Six-state clock model on the triangular bilayer, with J₁, J₁′, J₂ and J₃

The infinite triangular bilayer consists of the integer points (x, y, z) with z = 0 or 1, with metric R² = x² + xy + y² + z². Each site has an angle φ that is a multiple of 60°, and H = Σ 2J cos(φᵢ − φⱼ), counting each pair once, with couplings labelled by symmetry class.

class | R² | example | pairs per site
1 | 1 | (0,0,0) to (1,0,0), Δz = 0 | 3
1′ | 1 | (0,0,0) to (0,0,1), Δz = ±1 | 1/2
2 | 2 | (0,0,0) to (1,0,1) | 3
3 | 3 | (0,0,0) to (1,1,0) | 3

Bound the ground-state energy per site, E₀, for (J₁, J₁′, J₂, J₃) = (−4, 4, 4, 3), (−3, 3, −1, 1), (3, −2, −2, 1) and (2, −1, 1, −1).

With spatial averages C = ⟨2cos(φᵢ − φⱼ)⟩, the energy per site is E = 3J₁C₁ + (1/2)J₁′C₁′ + 3J₂C₂ + 3J₃C₃. An inequality that holds in every state of a small cluster can be averaged over all the cluster's symmetry images. That makes it a linear constraint on these moments in any configuration, periodic or not. Below, a, b, c, … are the values on a cluster's sites, in order, and brackets give the classes of their pairs. Each step adds a constraint that the last optimum violates, and minimizes E again. The steps were picked from a wider search, with the final certificate known.

For (−4, 4, 4, 3), E = −12C₁ + 2C₁′ + 12C₂ + 9C₃. Term by term, E ≥ −70 at the moments (C₁, C₁′, C₂, C₃) = (2, −2, −2, −2).
On the triangle a (0,0,0), b (1,0,0), c (1,1,0) [ab, bc in class 1; ac in 3], with [ab] for 2cos(a − b), −3[ab] + 2[ac] − 3[bc] ≥ −8 in all 6³ states, so L₁ = 4 − 3C₁ + C₃ ≥ 0. It was −4 at the last optimum; now linear programming gives E ≥ −54 at (2/3, −2, −2, −2).
On the triangle a (0,0,0), b (1,1,0), c (1,0,1) [ac, bc in 2; ab in 3], 2[ab] + 3[ac] + 3[bc] ≥ −8 in all 6³ states, so L₂ = 4 + 3C₂ + C₃ ≥ 0. It was −4; now E ≥ −38 at (2/3, −2, −2/3, −2).
On (2,0,0), (0,1,0), (1,2,0) [all pairs in class 3], [ab] + [ac] + [bc] ≥ −3 in all 6³ states, so L₃ = 1 + C₃ ≥ 0. It was −1; now E ≥ −37 at (1, −2, −1, −1).
On the centred triangle a (1,−1,0), b (−1,0,0), c (0,0,0), d (0,1,0) [ac, bc, cd in 1; ab, ad, bd in 3], 2[ab] − 5[ac] + 2[ad] − 5[bc] + 2[bd] − 5[cd] ≥ −18 in all 6⁴ states, so L₄ = 6 − 5C₁ + 2C₃ ≥ 0. It was −1; now E ≥ −173/5 at (4/5, −2, −1, −1).
On the tetrahedron a (0,0,0), b (1,1,0), c (1,0,1), d (0,1,1) [cd in 1; ac, ad, bc, bd in 2; ab in 3], 4[ab] + 3[ac] + 3[ad] + 3[bc] + 3[bd] + 2[cd] ≥ −12 in all 6⁴ states, so L₅ = 6 + C₁ + 6C₂ + 2C₃ ≥ 0. It was −6/5; now E ≥ −34 at (2, −2, −2, 2).
The certificate is E + 34 = (11/4)L₄ + (7/4)L₅ + 2(2 + C₁′) + (3/2)(2 + C₂), in which no term is negative. From above, a search of periodic cells suggests φ = 300° where z ≡ 1 mod 2; otherwise φ = 120° (2-site cell). Per cell 2cos(φᵢ − φⱼ) sums to 12 over 6, −2 over 1, −12 over 6 and 12 over 6 pairs, which matches the optimum, so E₀ = −34.
Relative to the ordering energy (a uniformly random configuration’s energy minus this one’s), 34, the gap went 106%, 59%, 12%, 8.8%, 1.8%, 0, and dropping one constraint reopens it to 2.9% (L₄) or 1.8% (L₅). For general couplings the multipliers are (J₃ − 2J₁)/4 on L₄, (2J₁ + 5J₃)/4 on L₅, J₁′/2 on (2 + C₁′) and (6J₂ − 6J₁ − 15J₃)/2 on (2 + C₂). Varying J₁′ alone, the proof holds for J₁′ ≥ 0.

For (−3, 3, −1, 1), E = −9C₁ + (3/2)C₁′ − 3C₂ + 3C₃. With L₁ to L₅, E ≥ −21 at (2, −2, 2, 2).
On (0,0,0), (1,0,0), (0,0,1) [ab in 1; ac in 1′; bc in 2], −2[ab] + [ac] − [bc] ≥ −4 in all 6³ states, so L₆ = 4 − 2C₁ + C₁′ − C₂ ≥ 0. It was −4; now E ≥ −84/5 at (4/5, −2/5, 2, −1).
On the sites of L₂, 2[ab] − 3[ac] − 3[bc] ≥ −8 in all 6³ states, so L₇ = 4 − 3C₂ + C₃ ≥ 0. It was −3; now E ≥ −153/10 at (4/5, −7/5, 1, −1).
On the sites of L₅, 4[ab] − 3[ac] − 3[ad] − 3[bc] − 3[bd] + 2[cd] ≥ −12 in all 6⁴ states, so L₈ = 6 + C₁ − 6C₂ + 2C₃ ≥ 0. It was −6/5; now E ≥ −15 at (2, 2, 2, 2).
The certificate is E + 15 = (5/4)L₄ + (3/2)L₆ + (1/4)L₈. Take φ = 0° everywhere. Per cell 2cos(φᵢ − φⱼ) sums to 12 over 6, 2 over 1, 12 over 6 and 12 over 6 pairs, which matches the optimum, so E₀ = −15.
Relative to the ordering energy, 15, the gap went 40%, 12%, 2.0%, 0, and dropping one constraint reopens it to 8.3% (L₄), 40% (L₆) or 2.0% (L₈). For general couplings the multipliers are (3J₃ − 6J₁ − 2J₁′)/12 on L₄, J₁′/2 on L₆, (6J₁ + 2J₁′ + 15J₃)/12 on L₈ and (−6J₁ − 3J₁′ − 6J₂ − 15J₃)/2 on (2 − C₂). Varying J₁′ alone, the proof holds for 3/2 ≤ J₁′ ≤ 3.

For (3, −2, −2, 1), E = 9C₁ − C₁′ − 6C₂ + 3C₃. With L₁ to L₈, E ≥ −25 at (−2, 2, 1/3, −1).
On (0,0,0), (1,0,0), (0,1,0) [all pairs in class 1], [ab] + [ac] + [bc] ≥ −3 in all 6³ states, so L₉ = 1 + C₁ ≥ 0. It was −1; now E ≥ −17 at (−1, 2, 1/2, −1).
On the sites of L₆, [ab] − 2[ac] − [bc] ≥ −4 in all 6³ states, so L₁₀ = 4 + C₁ − 2C₁′ − C₂ ≥ 0. It was −3/2; now E ≥ −65/4 at (−1, 5/4, 1/2, −1).
On the sites of L₄, 2[ab] + [ac] + 2[ad] + [bc] + 2[bd] + [cd] ≥ −6 in all 6⁴ states, so L₁₁ = 2 + C₁ + 2C₃ ≥ 0. It was −1; now E ≥ −47/3 at (−1, 7/6, 2/3, −1/2).
On a (0,0,0), b (1,0,0), c (0,1,0), d (1,1,0), e (1,0,1), add these lines, whose means follow the arrows:
  2([ab] + [ac] + [bc] + [bd] + [cd]) → 10C₁
  −[be] → −C₁′
  −([ae] + [ce] + [de]) → −3C₂
  2[ad] → 2C₃
Over 6⁵ states the least sum is −8, so L₁₂ = 8 + 10C₁ − C₁′ − 3C₂ + 2C₃ ≥ 0. It was −37/6; now E ≥ −180/17 at (−14/51, 26/17, 2/3, −44/51).
On a (0,0,0), b (1,0,0), c (1,1,0), d (1,0,1), e (0,1,1), add:
  2[de] + [ab] + [bc] → 4C₁
  −[bd] → −C₁′
  −[be] − 2([ad] + [ae] + [cd] + [ce]) → −9C₂
  2[ac] → 2C₃
Over 6⁵ states the least sum is −8, so L₁₃ = 8 + 4C₁ − C₁′ − 9C₂ + 2C₃ ≥ 0. It was −40/17; now E ≥ −10 at (−2/3, −2, 2/3, −2/3).
The certificate is E + 10 = (1/4)L₈ + (1/4)L₁₁ + (3/4)L₁₂ + (1/4)L₁₃. Take φ = 180° where y + z ≡ 0 mod 2; otherwise φ = 0° (4-site cell). Per cell 2cos(φᵢ − φⱼ) sums to −8 over 12, −4 over 2, 8 over 12 and −8 over 12 pairs, which matches the optimum, so E₀ = −10.
Relative to the ordering energy, 10, the gap went 150%, 70%, 63%, 57%, 5.9%, 0, and dropping one constraint reopens it to 1.4% (L₁₁), 30% (L₁₂) or 5.9% (L₁₃). Dropping just L₈ costs nothing. As C₃ = −2/3 − (1/12)L₈ + (7/12)L₁₁ − (1/12)L₁₂ + (1/12)L₁₃, any configuration within ε of E₀ has −2/3 − (1/3)ε ≤ C₃ ≤ −2/3 + (7/3)ε.

For (2, −1, 1, −1), E = 6C₁ − (1/2)C₁′ + 3C₂ − 3C₃. With L₁ to L₁₃, E ≥ −35/2 at (−1, 2, −3/2, 2).
On (0,0,0), (0,1,0), (1,0,1) [ab in 1; ac, bc in 2], 2[ab] + 3[ac] + 3[bc] ≥ −8 in all 6³ states, so L₁₄ = 4 + C₁ + 3C₂ ≥ 0. It was −3/2; now E ≥ −16 at (−1, 2, −1, 2).
The certificate is E + 16 = 5L₉ + L₁₄ + (1/2)(2 − C₁′) + 3(2 − C₃). Take φ = 240° where x − y ≡ 0 mod 3; φ = 120° for 1; otherwise φ = 0° (6-site cell). Per cell 2cos(φᵢ − φⱼ) sums to −18 over 18, 6 over 3, −18 over 18 and 36 over 18 pairs, which matches the optimum, so E₀ = −16.
Relative to the ordering energy, 16, the gap went 9.4%, 0, and dropping one constraint reopens it to 8.5% (L₉) or 9.4% (L₁₄). The simpler choice of φ = 240° where y ≡ 0 mod 2; otherwise φ = 60° (4-site cell) has moments (−2/3, 2, −2/3, −2/3), so the certificate's nonzero terms are L₉ = 1/3, L₁₄ = 4/3 and 2 − C₃ = 8/3, and it lies 5·(1/3) + 4/3 + 3·(8/3) = 11 above the lower bound.

The searches whose results were kept took 0.3 s.